When does the finite-range well (1 − r³)/r first bind in the d wave? Pointwise and averaged bounds

Take H = −∇² − g v(r) (ħ = 1, mass ½) in the continuum in three dimensions, with v(r) = (1 − r³)/r for r < 1 and v = 0 beyond. Bound states with ℓ = 2 appear at g = g₁, g₂, …. Write the radial function at zero energy as r²f, and bound g₁ by iterating from f₀ = 1 − 5r/6. Compare the start 1 − 5r²/7, and the case of ℓ = 3.

Bounds are rounded outwards (lower ones down, upper ones up), and Temple's parameter ρ is rounded down. Errors and gaps come from the printed numbers.

Let h = Gf be the bounded solution of −h″ − 6h′/r = v f on r ≤ 1 with h′(1) = −5h(1), which joins on to the radial function 1/r³ outside. G has a positive kernel and eigenvalues 1/gⱼ, so g₁ lies between the extremes of f/Gf for any positive f (Collatz–Wielandt). Put fₙ₊₁ = Gfₙ.

v f₀ = 1/r − 5/6 − r² + 5r³/6
f₁ = 1/10 − r/6 + 5r²/84 + r⁴/36 − r⁵/60
f₀/f₁ has its minimum 1/(1/10) = 10 at r = 0, and has its maximum (1/6)/(1/252) = 42 at r = 1.
v f₁ = 1/(10r) − 1/6 + 5r/84 − r²/10 + 7r³/36 − 8r⁴/105 − r⁶/36 + r⁷/60
f₂ = 1091/151200 − r/60 + r²/84 − 5r³/2016 + r⁴/360 − 7r⁵/1800 + 4r⁶/3465 + r⁸/3744 − r⁹/7560
f₁/f₂ has its minimum (1/10)/(1091/151200) = 15120/1091 ≈ 13.859 at r = 0, and has its maximum (1/252)/(1093/7207200) = 28600/1093 ≈ 26.167 at r = 1. Then f₃ and f₄ are found in the same way, but not written out.

G is symmetric, so aᵢ₊ⱼ = ∫₀¹ r⁶ v fᵢ fⱼ dr depends only on i + j, and each aₖ/aₖ₊₁ is a Rayleigh quotient above g₁.
a₀ = 1/6 − 5/21 + 25/288 − 1/9 + 1/6 − 25/396 = 173/22176 ≈ 0.007801227
a₁ = 263/810810 ≈ 0.0003243670, a₀/a₁ = 101205/4208 ≈ 24.05062
a₂ ≈ 0.00001457924, a₁/a₂ ≈ 22.24855
a₃ ≈ 6.764407×10⁻⁷, a₂/a₃ ≈ 21.55287
a₄ ≈ 3.183631×10⁻⁸, a₃/a₄ ≈ 21.24746

Temple's inequality needs a number ρ ≤ g₂. Here Tr G = ∫₀¹ r v dr/5 = 3/20 = 0.15, so g₁ ≤ a₁/a₂ ≤ 22.25 gives g₂ ≥ 1/(3/20 − 1/22.25) ≥ 9.51, which is no use, being below g₁. Likewise Tr G² = 1/300 ≈ 0.0033333 gives g₂ ≥ 27.5. Likewise Tr G³ = 157/1228500 ≈ 0.00012780 gives g₂ ≥ 30. With ρ = 30, g₁ ≥ (ρaₖ₊₁ − aₖ)/(ρaₖ₊₂ − aₖ₊₁) if the numerator is positive, and k = 0 gives about 0.00192978/0.000113010. The row for fₙ gives the extremes of fₙ₋₁/fₙ, and then Temple's lower and Rayleigh's upper bound from the unrounded moments up to a₂ₙ, each pair with its relative gap.

iterate | least ratio | greatest | gap/g₁ | Temple | Rayleigh | gap/g₁
f₁ | 10.0 | 42.0 | 153% | 17.0 | 22.3 | 25%
f₂ | 13.8 | 26.2 | 59% | 20.50 | 21.25 | 3.6%
f₃ | 16.5 | 23.0 | 31% | 20.873 | 21.036 | 0.78%
f₄ | 18.3 | 21.86 | 17% | 20.944 | 20.985 | 0.20%

A validated node count gives 20.9669 < g₁ < 20.9670, and g₂ ≈ 41.23. Measured from the middle of that interval, the last step divided the least ratio's error by 1.7 and Rayleigh's by 3.8. Knowing g₂ ≥ 41.2 would raise Temple's bound at f₂ to 20.922, and cut its error from 2.2% to 0.21%.

Starting instead from f₀ = 1 − 5r²/7:
v f₀ = 1/r − 5r/7 − r² + 5r⁴/7
f₁ = 53/420 − r/6 + 5r³/168 + r⁴/36 − 5r⁶/462
f₀/f₁ has its minimum 1/(53/420) = 420/53 ≈ 7.9245 at r = 0, and has its maximum (2/7)/(173/27720) = 7920/173 ≈ 45.780 at r = 1. Indeed f₀ − (420/53)f₁ = 5r(6468 − 3498r − 1155r² − 1078r³ + 420r⁵)/24486 ≥ 0.
v f₁ = 53/(420r) − 1/6 − 27r²/280 + 7r³/36 − 25r⁵/616 − r⁶/36 + 5r⁸/462
f₂ = 6397/646800 − 53r/2520 + r²/84 + 3r⁴/1120 − 7r⁵/1800 + 25r⁷/51744 + r⁸/3744 − r¹⁰/13860
f₁/f₂ has its minimum (53/420)/(6397/646800) = 81620/6397 ≈ 12.759 at r = 0, and has its maximum (173/27720)/(37/160160) = 8996/333 ≈ 27.015 at r = 1.
a₀ = 1/6 − 5/28 − 1/9 + 5/98 + 10/77 − 25/637 = 4699/252252 ≈ 0.01862820
a₁ = 2699/3638544 ≈ 0.0007417802, a₀/a₁ = 2236724/89067 ≈ 25.11283
a₂ ≈ 0.00003271844, a₁/a₂ ≈ 22.67163
So a₁/a₂ gives g₁ ≤ 22.7, an error of 8.3% instead of 6.4%, and f₁/f₂ lies between 12.7 and 27.1, a gap of 69% instead of 59%.

For ℓ = 3, the radial function is r³f, −h″ − 8h′/r = v f with h′(1) = −7h(1), and aᵢ₊ⱼ = ∫₀¹ r⁸ v fᵢ fⱼ dr. From f₀ = 1 − 7r/8:
v f₀ = 1/r − 7/8 − r² + 7r³/8
f₁ = 39/560 − r/8 + 7r²/144 + r⁴/44 − 7r⁵/480
f₀/f₁ has its minimum 1/(39/560) = 560/39 ≈ 14.359 at r = 0, and has its maximum (1/8)/(31/22176) = 2772/31 ≈ 89.419 at r = 1.
v f₁ = 39/(560r) − 1/8 + 7r/144 − 39r²/560 + 13r³/88 − 91r⁴/1440 − r⁶/44 + 7r⁷/480
f₂ = 877/258720 − 39r/4480 + r²/144 − 7r³/4320 + 39r⁴/24640 − 13r⁵/5280 + 7r⁶/8640 + r⁸/5280 − 7r⁹/69120
f₁/f₂ has its minimum (39/560)/(877/258720) = 18018/877 ≈ 20.545 at r = 0, and has its maximum (31/22176)/(31/1128960) = 560/11 ≈ 50.909 at r = 1.
a₀ = 1/8 − 7/36 + 49/640 − 1/11 + 7/48 − 49/832 = 2593/823680 ≈ 0.003148067
a₁ = 13/188496 ≈ 0.00006896698, a₀/a₁ = 308567/6760 ≈ 45.64601
a₂ ≈ 1.686982×10⁻⁶, a₁/a₂ ≈ 40.88187
a₃ ≈ 4.337742×10⁻⁸, a₂/a₃ ≈ 38.89079
a₄ ≈ 1.143587×10⁻⁹, a₃/a₄ ≈ 37.93102
Tr G³ = 47/1811040 ≈ 0.000025952 and g₁ ≤ a₁/a₂ ≤ 40.89 allow ρ = 44.5. Temple's quotient at f₂ is about (2.43313×10⁻⁷)/(7.51220×10⁻⁹), so the moments give 32.3 ≤ g₁ ≤ 38.0, while f₁/f₂ lies between 20.5 and 51.0. These gaps are 15% and 83% of the node count's g₁ ≈ 36.81.